From D towards DQG, one inequality at a time: OCCHO, (5e, 4o)

The model geometry is planar Cs, with these bond lengths in Å: C1–O1 1.15; C1–C2 1.40; C2–O2 1.26; C2–H 1.09. Angles: O1–C1–C2 180°, O2–C2–C1 119°, H–C2–C1 116°. H is the Coulomb Hamiltonian of 5 electrons in the 4 natural orbitals of a ²A″ CASSCF/cc-pVDZ solution, with 12 inner orbitals (12 a′) kept full. This finite model is defined by its integrals in double precision, and its lower bounds say nothing about the continuum.

Orbitals (Cs labels; main atomic weights):
1 (a″): π(C1–O1); O1 2p 69%, C1 2p 29%
2 (a″): π(C2–O2); C2 2p 48%, O2 2p 40%
3 (a″): π*(C–O); O2 2p 46%, C1 2p 30%
4 (a″): π*(C–O, C–C); C2 2p 40%, C1 2p 33%

The determinant Φ with occupations |2210⟩ and unpaired spins up lies at −225.9718 hartree. E is H's lowest doublet eigenvalue, in millihartree (mEh) from there, and −E will be called the correlation energy. Starting from the D lower bound, how much does each short violated inequality of type Q or G buy?

Energy bounds are rounded outwards (lower ones down, upper ones up). The gaps and percentages that follow come from the printed numbers.

⟨H⟩ is linear in the one- and two-electron density matrices (the moments), so its minimum under conditions that every state obeys is a lower bound, here certified in interval arithmetic. The minimizing moments are called the optimum. With annihilators a, occupations n = a†a and their total N, ⟨B†B⟩ ≥ 0 for any linear combination B of monomials aa (D), a†a† (Q) or a†a (G). With S_z = S = 1/2, the sum rules are ⟨X(N↑ − 3)⟩ = ⟨X(N↓ − 2)⟩ = ⟨XS₊⟩ = 0 for X = 1 or a†a.

Full CI (20 ²A″ functions) gives a state Ψ with the leading weights |2210⟩ 0.952, |2111⟩ 0.032, |2012⟩ 0.010, |2021⟩ 0.0028, |0221⟩ 0.0012, |0212⟩ 0.0011 and occupations 1.995, 1.941, 1.004, 0.059. Ψ proves E ≤ −40.0774 and is numerically exact, so a lower bound's gap to that is its own slack. D gives E ≥ −1753.1, a gap of 4274% of the correlation energy, and DQG gives E ≥ −40.0778 (0.0010%, in 0.1 s). Each step below finds a few monomials that expose a violation in the last optimum, imposes the condition on all their combinations (a small block of its matrix), and minimizes again. Progress is given as a share of the way from D to DQG. Moments are uncertified, and those of the D optimum include the occupations 2.356, 1.982, 0.620, 0.043.

Step 1. The optimum violates G on orbitals 1 [π(C1–O1)] and 2 [π(C2–O2)]. For B = a†₁↑a₂↓, B†B = (1−n₁↑)n₂↓ = n₂↓ − n₁↑n₂↓ has the mean 0.002 in Ψ, but −1.319 in that optimum. Then E ≥ −1462.9, up by 290.2, and 17% of the way.

Step 2. The optimum violates Q on orbital 1 [π(C1–O1)]. For B = a†₁↑a†₁↓, B†B = (1−n₁↑)(1−n₁↓) = 1 − n₁↑ − n₁↓ + n₁↑n₁↓ has the mean 0.002 in Ψ, but −1.084 in that optimum. Then E ≥ −1214.0, up by 248.9, and 31% of the way.

Step 3. The optimum violates G on orbitals 1 [π(C1–O1)], 2 [π(C2–O2)] and 3 [π*(C–O)]. Take B₁ = a†₃↑a₂↑ and B₂ = a†₁↑a₂↑.
rounded mean of | Ψ | after step 2
B₁†B₁ = n₂↑(1−n₃↑) = n₂↑ − n₂↑n₃↑ | 0.022 | 0.138
B₂†B₂ = (1−n₁↑)n₂↑ = n₂↑ − n₁↑n₂↑ | 0.002 | 0.007
B₁†B₂ = −n₂↑a†₁↑a₃↑ | 0.000 | −1.185
In the last column the cross term's size exceeds the Cauchy–Schwarz limit √(0.138×0.007) = 0.031. For B = B₁ + B₂, ⟨B†B⟩ = 0.138 + 0.007 − 2×1.185 = −2.225, against 0.024 in Ψ. Then E ≥ −1043.8, up by 170.2, and 41% of the way.

Step 4. The optimum violates G on orbitals 1 [π(C1–O1)] and 2 [π(C2–O2)]. Take B₁ = a†₂↓a₁↑ and B₂ = a†₁↓a₂↑.
rounded mean of | Ψ | after step 3
B₁†B₁ = n₁↑(1−n₂↓) = n₁↑ − n₁↑n₂↓ | 0.040 | −0.101
B₂†B₂ = (1−n₁↓)n₂↑ = n₂↑ − n₁↓n₂↑ | 0.002 | −0.132
B₁†B₂ = a†₁↑a₂↓a†₁↓a₂↑ = −a†₁↑a†₁↓a₂↓a₂↑ | −0.001 | 0.559
The last column's −0.132 for B₂ is already impossible, and the cross term makes it worse. For B = B₁ − B₂, ⟨B†B⟩ = −0.101 − 0.132 − 2×0.559 = −1.351, against 0.044 in Ψ. Then E ≥ −1013.2, up by 30.6, and 43% of the way.

Step 5. The optimum violates Q on orbitals 1 [π(C1–O1)], 2 [π(C2–O2)] and 3 [π*(C–O)]. Take B₁ = a†₁↓a†₃↑ and B₂ = a†₂↑a†₂↓.
rounded mean of | Ψ | after step 4
B₁†B₁ = (1−n₁↓)(1−n₃↑) = 1 − n₁↓ − n₃↑ + n₁↓n₃↑ | 0.000 | −0.025
B₂†B₂ = (1−n₂↑)(1−n₂↓) = 1 − n₂↑ − n₂↓ + n₂↑n₂↓ | 0.013 | −0.149
B₁†B₂ = a₃↑a₁↓a†₂↑a†₂↓ = a†₂↑a†₂↓a₃↑a₁↓ | 0.000 | 0.579
The last column's −0.149 for B₂ is already impossible, and the cross term makes it worse. For B = B₁ − B₂, ⟨B†B⟩ = −0.025 − 0.149 − 2×0.579 = −1.332, against 0.013 in Ψ. Then E ≥ −951.7, up by 61.5, and 47% of the way.

Step 6. The optimum violates G on orbitals 1 [π(C1–O1)], 2 [π(C2–O2)] and 3 [π*(C–O)]. Take B₁ = a†₂↑a₁↓ and B₂ = a†₃↑a₁↓.
rounded mean of | Ψ | after step 5
B₁†B₁ = n₁↓(1−n₂↑) = n₁↓ − n₁↓n₂↑ | 0.018 | 0.059
B₂†B₂ = n₁↓(1−n₃↑) = n₁↓ − n₁↓n₃↑ | 0.022 | −0.074
B₁†B₂ = −n₁↓a†₃↑a₂↑ | 0.008 | −0.611
The last column's −0.074 for B₂ is already impossible, and the cross term makes it worse. For B = B₁ + B₂, ⟨B†B⟩ = 0.059 − 0.074 − 2×0.611 = −1.237, against 0.056 in Ψ. Then E ≥ −903.8, up by 47.9, and 50% of the way.

Step 7. The optimum violates G on orbitals 1 [π(C1–O1)] and 2 [π(C2–O2)]. Take B₁ = a†₁↑a₂↓ and B₂ = a†₂↑a₂↓.
rounded mean of | Ψ | after step 6
B₁†B₁ = (1−n₁↑)n₂↓ = n₂↓ − n₁↑n₂↓ | 0.002 | 0.000
B₂†B₂ = (1−n₂↑)n₂↓ = n₂↓ − n₂↑n₂↓ | 0.006 | −0.121
B₁†B₂ = −n₂↓a†₂↑a₁↑ | 0.000 | 0.529
The last column's −0.121 for B₂ is already impossible, and the cross term makes it worse. For B = B₁ − B₂, ⟨B†B⟩ = 0.000 − 0.121 − 2×0.529 = −1.179, against 0.008 in Ψ. Then E ≥ −831.8, up by 72.0, and 54% of the way.

Step 8. The optimum violates Q on orbitals 1 [π(C1–O1)], 2 [π(C2–O2)] and 3 [π*(C–O)]. Take B₁ = a†₁↑a†₁↓ and B₂ = a†₂↓a†₃↑.
rounded mean of | Ψ | after step 7
B₁†B₁ = (1−n₁↑)(1−n₁↓) = 1 − n₁↑ − n₁↓ + n₁↑n₁↓ | 0.002 | 0.000
B₂†B₂ = (1−n₂↓)(1−n₃↑) = 1 − n₂↓ − n₃↑ + n₂↓n₃↑ | 0.022 | −0.060
B₁†B₂ = a₁↓a₁↑a†₂↓a†₃↑ = a†₂↓a†₃↑a₁↓a₁↑ | 0.005 | −0.486
The last column's −0.060 for B₂ is already impossible, and the cross term makes it worse. For B = B₁ + B₂, ⟨B†B⟩ = 0.000 − 0.060 − 2×0.486 = −1.032, against 0.034 in Ψ. Then E ≥ −807.9, up by 23.9, and 55% of the way.

Step 9. The optimum violates Q on orbitals 2 [π(C2–O2)] and 3 [π*(C–O)]. Take B₁ = a†₂↑a†₂↓ and B₂ = a†₂↑a†₃↓.
rounded mean of | Ψ | after step 8
B₁†B₁ = (1−n₂↑)(1−n₂↓) = 1 − n₂↑ − n₂↓ + n₂↑n₂↓ | 0.013 | 0.027
B₂†B₂ = (1−n₂↑)(1−n₃↓) = 1 − n₂↑ − n₃↓ + n₂↑n₃↓ | 0.016 | −0.142
B₁†B₂ = −(1 − n₂↑)a†₃↓a₂↓ | 0.004 | −0.480
The last column's −0.142 for B₂ is already impossible, and the cross term makes it worse. For B = B₁ + B₂, ⟨B†B⟩ = 0.027 − 0.142 − 2×0.480 = −1.075, against 0.037 in Ψ. Then E ≥ −760.1, up by 47.8, and 58% of the way.

Step 10. The optimum violates G on orbitals 1 [π(C1–O1)] and 3 [π*(C–O)]. Take B₁ = a†₁↑a₁↓ and B₂ = a†₁↑a₃↓.
rounded mean of | Ψ | after step 9
B₁†B₁ = (1−n₁↑)n₁↓ = n₁↓ − n₁↑n₁↓ | 0.000 | 0.028
B₂†B₂ = (1−n₁↑)n₃↓ = n₃↓ − n₁↑n₃↓ | 0.001 | −0.039
B₁†B₂ = (1 − n₁↑)a†₁↓a₃↓ | 0.000 | 0.538
The last column's −0.039 for B₂ is already impossible, and the cross term makes it worse. For B = B₁ − B₂, ⟨B†B⟩ = 0.028 − 0.039 − 2×0.538 = −1.087, against 0.001 in Ψ. Then E ≥ −718.0, up by 42.1, and 60% of the way.

Some later steps, taken in the same way:
step | type | the block's lowest eigenvalue | E ≥ | of the way | gap over −E
15 | Q | −0.37 | −527.8 | 72% | 1217%
20 | Q | −0.35 | −462.2 | 75% | 1053%
30 | Q | −0.35 | −334.7 | 83% | 735%
40 | G | −0.21 | −251.9 | 88% | 529%

At step 10, withdrawing the block of step 1, 2, 3, 4, 5, 6, 7, 8, 9 or 10 would cost under 0.1, under 0.1, 45.1, under 0.1, 17.6, 85.2, 81.0, 33.3, 70.7 or 42.1 mEh. After step 40, the whole matrices still have an eigenvalue of −0.51 in Q and −0.84 in G.